A one-dimensional cluster A₂BC with contact forces

The real line holds two bosons A of mass 1, one particle B of mass 1 and one particle C of mass 2. H = Σpᵢ²/2mᵢ + Σgᵢⱼδ(xᵢ − xⱼ) over six pairs (ħ = 1), where g(AA) = 2, g(AB) = −1, g(AC) = −1 and g(BC) = 0. Is A₂BC stable, and where is the bottom E of its spectrum?

Decimal bounds, including those on the margin of stability, are rounded outwards (lower ones down, upper ones up). Percentages come from the printed bounds.

A pair of reduced mass μ has the cusp exp(−κ|x|), with κ = −μg: κ(AA) = −2 × 1/2 = −1, κ(AB) = 1 × 1/2 = 1/2, κ(AC) = 1 × 2/3 = 2/3 and κ(BC) = 0 × 2/3 = 0. So AB is bound at −½ × 1/2 × 1 = −1/4 and AC is bound at −½ × 2/3 × 1 = −1/3.

Hall–Post: the internal kinetic energy is the sum of the pairs' relative ones with weights (mᵢ + mⱼ)/5, and each weight divides that pair's energy. Dropping the AA repulsion leaves E ≥ −2 × (1/4)/(2/5) − 2 × (1/3)/(3/5) = −85/36 ≥ −2.3612.

Barta: E is at least the least Hψ/ψ of any positive ψ. The product ψ of the six cusps cancels every δ, and decays in each gap at the rate a = Σκ of the pairs spanning it. With vᵢ = −∂ᵢ ln ψ/mᵢ, the six orderings up to reflection have
ordering | a | v | Hψ/ψ = −Σ½mv² | probability
AABC | 1/6, 7/3, 4/3 | −1/6, −13/6, 1, 2/3 | −1/72 − 169/72 − 1/2 − 4/9 = −119/36 | 3/448
AACB | 1/6, 7/3, 1 | −1/6, −13/6, 2/3, 1 | −1/72 − 169/72 − 4/9 − 1/2 = −119/36 | 1/112
ABAC | 1/6, 1/6, 4/3 | −1/6, 0, −7/6, 2/3 | −1/72 − 49/72 − 4/9 = −41/36 | 3/32
ABCA | 1/6, 1/6, 1/6 | −1/6, 0, 0, 1/6 | −1/72 − 1/72 = −1/36 | 3/4
ACAB | 1/6, 1/6, 1 | −1/6, 0, −5/6, 1 | −1/72 − 25/72 − 1/2 = −31/36 | 1/8
BAAC | 1, 1/6, 4/3 | −1, 5/6, −7/6, 2/3 | −1/2 − 25/72 − 49/72 − 4/9 = −71/36 | 1/64
The least value, in AABC and AACB, proves E ≥ −119/36 ≥ −3.3056. The probabilities go as 1/Πa, and averaging gives E ≤ −61/192 ≤ −0.3177.

The v need not be a gradient. Squaring ∂ᵢ + mᵢvᵢ proves E ≥ −max Σ½mv² whenever the separation speeds of two neighbours, before and after their exchange, add up to at least −2g: −4 for AA, 2 for AB, 2 for AC and 0 for BC. The optimum rounds to this, with v reversed and negated in mirror images.
ordering | v | Σ½mv²
AABC | 0, −1.27, 0.56, 0.36 | 1.09285
AACB | 0, −1.27, 0.36, 0.56 | 1.09285
ABAC | −0.93, −0.36, −0.19, 0.75 | 1.0778
ABCA | −1.04, −0.01, −0.01, 1.05 | 1.0922
ACAB | −0.89, −0.21, 0.16, 1.13 | 1.0914
BAAC | −0.72, 0.71, −0.88, 0.44 | 1.09205
In ABCA, for instance, AB has 1.03 + 0.97 = 2 with BACA, BC has 0 + 0 = 0 with ACBA and CA has 1.06 + 0.94 = 2 with ABAC. Hence E ≥ −1.09285.

For an upper bound, let the rate in a gap depend freely on the two groups that it separates: a = 0.65 for A–ABC, 0.93 for B–A₂C, 1.2 for C–A₂B, 2 for A₂–BC and 0.68 for AB–AC.
ordering | probability, rounded to sum to 1 | v | Σ½mv² | contacts Σga
AABC | 0.0606 | −0.65, −1.35, 0.8, 0.6 | 1.803 | 1.3 − 2 = −0.7
AACB | 0.0782 | −0.65, −1.35, 0.535, 0.93 | 1.841 | 1.3 − 2 = −0.7
ABAC | 0.1781 | −0.65, −0.03, −0.52, 0.6 | 0.7069 | −0.65 − 0.68 − 1.2 = −2.53
ABCA | 0.3288 | −0.65, −0.03, 0.015, 0.65 | 0.4232 | −0.65 − 0.65 = −1.3
ACAB | 0.2298 | −0.65, −0.015, −0.25, 0.93 | 0.6752 | −0.65 − 0.68 − 0.93 = −2.26
BAAC | 0.1245 | −0.93, 0.25, −0.52, 0.6 | 0.9589 | −0.93 + 1.36 − 1.2 = −0.77
The unrounded entries give E ≤ −0.7978, and sums of 3, 8 and 24 such functions, with identical particles told apart and then symmetrized, give −0.8072, −0.8601 and −0.8680 (1.1 s).

Against E ≤ −0.8680, relative gaps are 172% for Hall–Post, 281% for Barta and 26% for the unrounded v, whose bound is −1.0903 (10 ms). Dropping the AA repulsion lowers that to −1.454. Uncertified, the optimum's multipliers (and the trial state) give probability 0.193 (0.275) to ABCA, 0.176 (0.233) to ACAB and 0.135 (0.186) to ABAC, the trial state's three likeliest orderings, while ⟨δ⟩ is under 0.01 (0.13) for AA, 0.50 (0.46) for AB, 0.59 (0.54) for AC and 0.40 (0.40) for BC.

The same bound on the fragments gives thresholds of at least −0.6413 for A + ABC, −7/12 for AB + AC, at least −0.5359 for B + A₂C, at least −0.4445 for C + A₂B and 0 for A₂ + BC. So A₂BC is stable, by at least 0.2267, or about 26% of |E|.